⁴⁹Sc in the f7/2–p3/2 shell model with pairing and quadrupole forces

⁴⁹Sc is modelled as one proton and eight neutrons outside an inert ⁴⁰Ca core, in the finite basis of the orbits 0f7/2 and 1p3/2 at ε = 0 and 2.1 MeV. They interact only through isovector pairing of time-reversed states, with G = 0.3 MeV (so that a J = 0 pair in one orbit gains (j + ½)G), and the force −0.12 MeV·(r₁r₂/b²)² P₂(cos θ₁₂) between distinct nucleons, for oscillator orbitals of length b. Bound the ground-state energy E, the lowest of 579 levels.

Bounds are rounded outwards (lower ones down, upper ones up). Gaps come from the printed numbers, and each set of other percentages is rounded to sum to 100%, counting any unlisted rest.

Diagonal elements of the interaction V, in MeV:
f7/2–f7/2, J = 0…7: −1.78, −0.47, −0.27, −0.03, 0.19, 0.30, 0.19, −0.27
f7/2–p3/2, J = 2…5: −0.33, 0.05, 0.49, −0.59 (T = 0) and −0.36, 0.18, 0.12, 0.27 (T = 1)
p3/2–p3/2, J = 0…3: −1.09, −0.10, 0.29, −0.10
Between J = 0 pairs in f7/2, p3/2, V ≈ [−1.78, −1.46; −1.46, −1.09].

Average over all determinants of protons (f7/2)¹, neutrons (f7/2)⁸. Pair counts times means of the unrounded V, isospin 0 then 1, are 4.5·(−0.0643) + 31.5·0.0398 for f7/2–f7/2. With Σε = 0, this centroid gives E ≤ 0.97.

H is the sum over 36 pairs of V + (ε₁ + ε₂)/8, whose lowest eigenvalues, with their (J, T), are at least −2.752 (0, 1), −0.720 (1, 0), −0.607 (2, 1) and −0.605 (5, 0). So E ≥ 36·(−2.752) ≥ −99.08. By Sasaki's bound one pair state holds at most (9 − 1)/2 = 4 pairs, so filling the multiplets gives E ≥ 12·(−2.752) + 12·(−0.720) + 12·(−0.607) ≥ −48.95.

Minimizing ⟨H⟩ over two-body density matrices that obey necessary conditions gives a lower bound. Coupled to good angular momentum, the matrix has 30 entries, with ⟨T²⟩ ≥ 63/4. D, Q and G require ⟨O†O⟩ ≥ 0 for O = aa, a†a† and a†a, and T1 and T2 require ⟨O†O + OO†⟩ ≥ 0 for a†a†a† and a†a†a, in blocks labelled by the rank and isospin of O. Where a row's optimum clearly violates a block not yet imposed, one is named. The last row gives up isospin averaging, to fix exactly Z = 1 valence proton.
conditions | blocks, largest size | E ≥ | gap | violated eigenvalue | time
D | 12, 3 | −99.05 | 7477% | G(1, 0): −2.7 | 10 ms
DQ | 24, 3 | −99.05 | 7477% | G(1, 0): −2.7 | 20 ms
DG | 28, 4 | −6.49 | 465% | T2(3/2, 1/2): −0.12 | 30 ms
DQG | 40, 4 | −6.49 | 465% | T2(3/2, 1/2): −0.12 | 30 ms
+T1 | 58, 12 | −5.48 | 389% | T2(3/2, 1/2): −0.10 | 80 ms
+T2 | 79, 34 | −3.26 | 220% | – | 0.3 s
+sharp Z | 86, 68 | −0.66 | 23% | – | 2 s
From above, Hartree–Fock (80 ms) gives 0.81 and diagonalization (579 states, 20 ms) gives −0.35. So −0.66 ≤ E ≤ −0.35 MeV, with the lower bound from the +sharp Z row, whose own certificate isn't printed. Gaps to that upper bound are shares of 1.32 MeV, the trial state's gain below the centroid.

In the trial state, the DQG certificate's squares make up its gap of 6.14 MeV (G 51%, D 49%). Of its 16 G blocks, these matter most. Listed, from unrounded values, are the lowest eigenvalue at the DQ optimum, the MeV lost if the block is dropped, its squares' value in the trial state, and the main transitions in its leading square.
block | eigenvalue | loss | value | transitions
(3, 0) | −2.73 | 5.3 | 0.54 | 50% f7/2→f7/2, 26% p3/2→p3/2, 20% p3/2→f7/2
(1, 0) | −2.73 | 3.7 | 0.48 | 100% f7/2→f7/2
(5, 0) | −2.73 | 3.3 | 0.83 | 74% p3/2→f7/2, 17% f7/2→p3/2, 9% f7/2→f7/2
(4, 0) | −2.57 | 1.7 | 0.49 | 56% p3/2→f7/2, 44% f7/2→f7/2
(7, 0) | −2.73 | 0.55 | 0.53 | 100% f7/2→f7/2
(2, 0) | −2.57 | 0.40 | 0.25 | 58% p3/2→f7/2, 36% f7/2→f7/2, 4% f7/2→p3/2

The orbits' occupations (uncertified), and the number of pairs in the fullest J = 0 isotriplet, with I the total spin:
optimum | f7/2 | p3/2 | pairs | ⟨I²⟩
DQ | 6.23 | 2.77 | 36.00 | −759.8
DQG | 7.57 | 1.43 | 2.20 | 0.0
+T1 | 7.22 | 1.78 | 2.43 | 0.0
+T2 | 7.82 | 1.18 | 1.88 | 1.3
Hartree–Fock | 8.86 | 0.14 | 1.09 | 16.6
diagonalization | 8.28 | 0.72 | 1.42 | 15.8

The lowest level of each of these spins, with the same H, has these two lower bounds and upper bound:
I | DQG | +T2, proton number fixed exactly | E ≤
1/2 | −6.48 | 0.20 | 3.18
3/2 | −6.41 | −0.32 | 1.41
5/2 | −6.31 | −0.59 | 2.32
7/2 | −6.16 | −0.66 | −0.35
9/2 | −5.96 | −0.49 | 1.85
11/2 | −5.72 | −0.07 | 2.22
13/2 | −5.43 | 0.54 | 2.34
These figures can't order I = 5/2 or 9/2 against I = 7/2. Above the I = 7/2 level, I = 3/2 lies at 0.03 to 2.07, I = 11/2 lies at 0.28 to 2.88 and I = 13/2 lies at 0.89 to 3.00 MeV, and I = 1/2 lies above it too.